Building a superpotential for a Coulomb potential with core polarization, one function at a time

In the continuum in three dimensions, H = −½∇² + V(r) in atomic units, with V(r) = −1/r − 0.5/(r² + 1)². Bound the lowest level E with ℓ = 2 and with ℓ = 4 by factorizing H. Errors are relative to the binding energy.

Bounds are rounded outwards (lower ones down, upper ones up). Errors come from the printed numbers, unless stated otherwise.

For ℓ = 2 and any φ(r), let A = d/dr − 3/r + φ. On reduced radial functions H = ½A†A + L, where L = V + ½(φ′ + 6φ/r − φ²), so E ≥ inf L (Barta), as A†A ≥ 0. If the solution of Au = 0 has a finite norm and energy, it gives the upper bound ⟨L⟩. Maximizing inf L is a convex problem. Of 27 candidate terms, each step adds the one that does best and can be rounded and proved in interval arithmetic, with near ties going to the shorter formula. A few of the others, picked by rank, are compared with it, using unrounded and uncertified optima. The tables give each step's bounds, L at a few radii, and the time to round and prove the lower bound. Errors are measured from the middle of the node count's interval.

1. Alone, 1/(50 + r) leaves an error of 5.0%. Using e^(−0.02r) instead would make it 1.2 times as large, and using 1/√r instead would make it 3.9 times as large. With φ = 20/(50 + r), L = −1/r + 60/(r(50 + r)) − 0.5/(1 + r²)² − 210/(50 + r)² ≥ −0.0586, tightest at r ≈ 9.1. Here u = r³ (50 + r)⁻²⁰.
2. Adding r e^(−0.2r) removes 78% of the error. That gain would be 99% as large with r/(25 + r²), 15% with a constant and under 1% with 1/√r. With φ = 24/(50 + r) − 0.0455r e^(−0.2r), L = −1/r − 0.15925e^(−0.2r) + 0.00455r e^(−0.2r) − 0.001035125r²e^(−0.4r) + 72/(r(50 + r)) + 1.092r e^(−0.2r)/(50 + r) − 0.5/(1 + r²)² − 300/(50 + r)² ≥ −0.0564, tightest at r ≈ 6.6 and 15. Here u = r³ (50 + r)⁻²⁴ exp(−1.1375e^(−0.2r) − 0.2275r e^(−0.2r)).
3. Adding r/(4 + r²) removes 60% of the error. That gain would be 89% as large with a constant, 87% with r e^(−0.0004r²) and under 1% with 1/r. With φ = 23.7/(50 + r) − 0.03r e^(−0.2r) − 0.21r/(4 + r²), φ′ = −23.7/(50 + r)² + 0.006(r − 5)e^(−0.2r) + 0.21(2 + r)(r − 2)/(4 + r²)² and L ≥ −0.05603, tightest at r ≈ 5.8 and 12.
4. Adding r e^(−0.0025r²) removes 91% of the error. That gain would be 55% as large with r/(400 + r²). With φ = 29.5/(50 + r) − 0.0428r e^(−0.2r) − 0.5174r/(4 + r²) − 0.006232r e^(−0.0025r²), φ′ = −29.5/(50 + r)² + 0.00856(r − 5)e^(−0.2r) + 0.5174(2 + r)(r − 2)/(4 + r²)² + 0.00003116(r² − 200)e^(−0.0025r²) and L ≥ −0.055805, tightest at r ≈ 7.3 and 13.

A validated node count gives −0.055783216 < E < −0.055783215.
step | lower | error | upper | error | L(3) | L(6.5) | L(9.9) | L(14) | L(20) | time
1 | −0.0586 | 5.0% | −0.05551 | 0.49% | −0.0357 | −0.0565 | −0.0584 | −0.0557 | −0.0500 | 10 ms
2 | −0.0564 | 1.1% | −0.055754 | 0.052% | −0.04109 | −0.05639 | −0.05604 | −0.05636 | −0.05547 | 20 ms
3 | −0.05603 | 0.44% | −0.055765 | 0.033% | −0.05443 | −0.05599 | −0.05596 | −0.05593 | −0.05407 | 50 ms
4 | −0.055805 | 0.039% | −0.05578301 | 0.00037% | −0.055792 | −0.055798 | −0.055796 | −0.055803 | −0.055794 | 90 ms

Refitting without one term multiplies the final unrounded error by ∞ (1/(50 + r)), 110 (r e^(−0.2r)), 20 (r/(4 + r²)) and 12 (r e^(−0.0025r²)). At step 4 the dual optimum (uncertified), the lowest-energy distribution that these terms can't rule out, puts probabilities 0.032, 0.497, 0.431 and 0.040 at r ≈ 3.07, 7.32, 13.5 and 21.2. Its ⟨r⟩ ≈ 10.4 and ⟨V⟩ ≈ −0.112 compare with the true 10.4 and −0.112.

For ℓ = 4, L = V + ½(φ′ + 10φ/r − φ²).

1. Alone, 1/(100 + r) leaves an error of 4.0%. Using e^(−0.01r) instead would make it 1.2 times as large, and using 1/√r instead would make it 2.7 times as large. With φ = 25/(100 + r), L = −1/r + 125/(r(100 + r)) − 0.5/(1 + r²)² − 325/(100 + r)² ≥ −0.02081, tightest at r ≈ 24. Here u = r⁵ (100 + r)⁻²⁵.
2. Adding r e^(−0.0025r²) removes 76% of the error. That gain would be 76% as large with e^(−0.01r). With φ = 27.4/(100 + r) − 0.0035r e^(−0.0025r²), L = −1/r − 0.01925e^(−0.0025r²) + 0.00000875r²e^(−0.0025r²) − 0.000006125r²e^(−0.005r²) + 137/(r(100 + r)) + 0.0959r e^(−0.0025r²)/(100 + r) − 0.5/(1 + r²)² − 389.08/(100 + r)² ≥ −0.0202, tightest at r ≈ 19 and 33. Here u = r⁵ (100 + r)^(−27.4) exp(−0.7e^(−0.0025r²)).
3. Adding r/√(10000 + r²) removes 58% of the error. That gain would be 93% as large with r/(10000 + r²). With φ = 23.53/(100 + r) − 0.0015r e^(−0.0025r²) + 0.0835r/√(10000 + r²), φ′ = −23.53/(100 + r)² + 0.0000075(r² − 200)e^(−0.0025r²) + 835/(10000 + r²)^(3/2) and L ≥ −0.020085, tightest at r ≈ 19 and 34.

A validated node count gives −0.02000252 < E < −0.02000251.
step | lower | error | upper | error | L(10) | L(19) | L(27) | L(36) | L(50) | time
1 | −0.02081 | 4.0% | −0.01988 | 0.61% | −0.01327 | −0.02030 | −0.02073 | −0.01982 | −0.01778 | 10 ms
2 | −0.0202 | 0.99% | −0.019984 | 0.093% | −0.01555 | −0.02020 | −0.02011 | −0.02016 | −0.01896 | 40 ms
3 | −0.020085 | 0.41% | −0.0200000 | 0.013% | −0.01780 | −0.020084 | −0.020042 | −0.020078 | −0.019632 | 60 ms

At step 3 the dual optimum (uncertified), the lowest-energy distribution that these terms can't rule out, puts probabilities 0.0004, 0.4538 and 0.5458 at r ≈ 0.611, 19.3 and 34.2. Its ⟨r⟩ ≈ 27.4 and ⟨V⟩ ≈ −0.0402 compare with the true 27.5 and −0.0400.

These factorizations alone put the excitation energy between 0.03569 and 0.03581.